Energy bounds for the spin-1 Heisenberg chain with bonds from the substitution A → AB, B → BABB

An infinite chain has spins Sₙ of length 1 (ħ = 1). A bond of type A adds 0.5 Sₙ·Sₙ₊₁ to H, and one of type B adds Sₙ·Sₙ₊₁. The letters are those of the infinite word that A → AB, B → BABB generates. Bound the ground-state energy per site, e.

Bounds are rounded outwards (lower ones down, upper ones up). Gaps come from the printed bounds.

The word begins ABBABBBABBABBABBBABBBABB. The letter counts transform by [[1, 1], [1, 3]], with leading eigenvalue 2 + √2, so A and B have frequencies (2 − √2)/2 and √2/2. Counting longer words in the substituted ones gives theirs likewise. Share each term equally among the windows of three spins that hold it. H is the sum of the windows' operators, so e is at least the mean of their lowest levels.

bonds | frequency | operator | lowest level
AB | (2 − √2)/2 | 0.25 S₁·S₂ + 0.5 S₂·S₃ | −(2 + √7)/4 ≈ −1.1614
BA | (2 − √2)/2 | 0.5 S₁·S₂ + 0.25 S₂·S₃ | −(2 + √7)/4 ≈ −1.1614
BB | −1 + √2 | 0.5 S₁·S₂ + 0.5 S₂·S₃ | −1.5

So e ≥ −1.3017.

On four spins equal shares give −1.3360. Shares may depend on the word, if they still add up along the chain. These optimized and rounded ones do better:

bonds | frequency | operator | lowest level
ABB | (2 − √2)/2 | 0.1 S₁·S₂ + 0.5 S₂·S₃ + 0.3 S₃·S₄ | −1.35466
BAB | (2 − √2)/2 | 0.2 S₁·S₂ + 0.3 S₂·S₃ + 0.2 S₃·S₄ | −1.05601
BBA | (2 − √2)/2 | 0.3 S₁·S₂ + 0.5 S₂·S₃ + 0.1 S₃·S₄ | −1.35466
BBB | (−4 + 3√2)/2 | 0.3 S₁·S₂ + 0.4 S₂·S₃ + 0.3 S₃·S₄ | −1.51698

So e ≥ −1.2869.

On five spins equal shares give −1.2621. These optimized and rounded ones do better:

bonds | frequency | operator | lowest level
ABBA | 3 − 2√2 | 0.25 S₁·S₂ + S₂·S₃ + S₃·S₄ + 0.25 S₄·S₅ | −3.6182
ABBB | (−4 + 3√2)/2 | 0.25 S₁·S₂ + 0.75 S₂·S₃ + 0.5 S₃·S₄ + 0.25 S₄·S₅ | −2.5332
BABB | (2 − √2)/2 | 0 | 0
BBAB | (2 − √2)/2 | 0 | 0
BBBA | (−4 + 3√2)/2 | 0.25 S₁·S₂ + 0.5 S₂·S₃ + 0.75 S₃·S₄ + 0.25 S₄·S₅ | −2.5332

So e ≥ −1.2355.

From above, cut the chain into blocks in symmetrized ground states, so that cut bonds average to zero. For example, open blocks have ground energies −1.000 for A, −2.000 for B, −3.792 for ABB, −4.175 for BAB and −4.646 for BBB. Optimized cuts give e ≤ −0.914 for blocks of up to 2 spins, −1.078 for 4, −1.132 for 6, −1.142 for 8 and −1.162 for 10. With up to six, the main blocks are BBABB (52% of the spins) and BBB (48%). After 5 substitutions A and B become blocks of 232 and 560 spins that tile the chain with the frequencies of A and B. On them, matrix-product states of bond dimension 16 have energies of at most −278.76 and −674.80, so the mean energy over the mean length gives e ≤ −1.204.

In the optimized lower bounds below, each window may pass to the next any operator on their common spins, which can beat the shares printed above. A gap is the distance to −1.204, as a fraction of |e| ≈ 1.204.

spins | words | equal shares | gap | optimized | gap | time
3 | 3 | −1.3017 | 8.1% | −1.3017 | 8.1% | 0.2 s
4 | 4 | −1.3360 | 11% | −1.2866 | 6.9% | 0.4 s
5 | 5 | −1.2621 | 4.8% | −1.235 | 2.6% | 0.8 s
6 | 6 | −1.274 | 5.8% | −1.235 | 2.6% | 3 s

Hence −1.235 ≤ e ≤ −1.204. The lower bound comes from the optimized windows of five spins in this table, by a separate certificate that is not printed.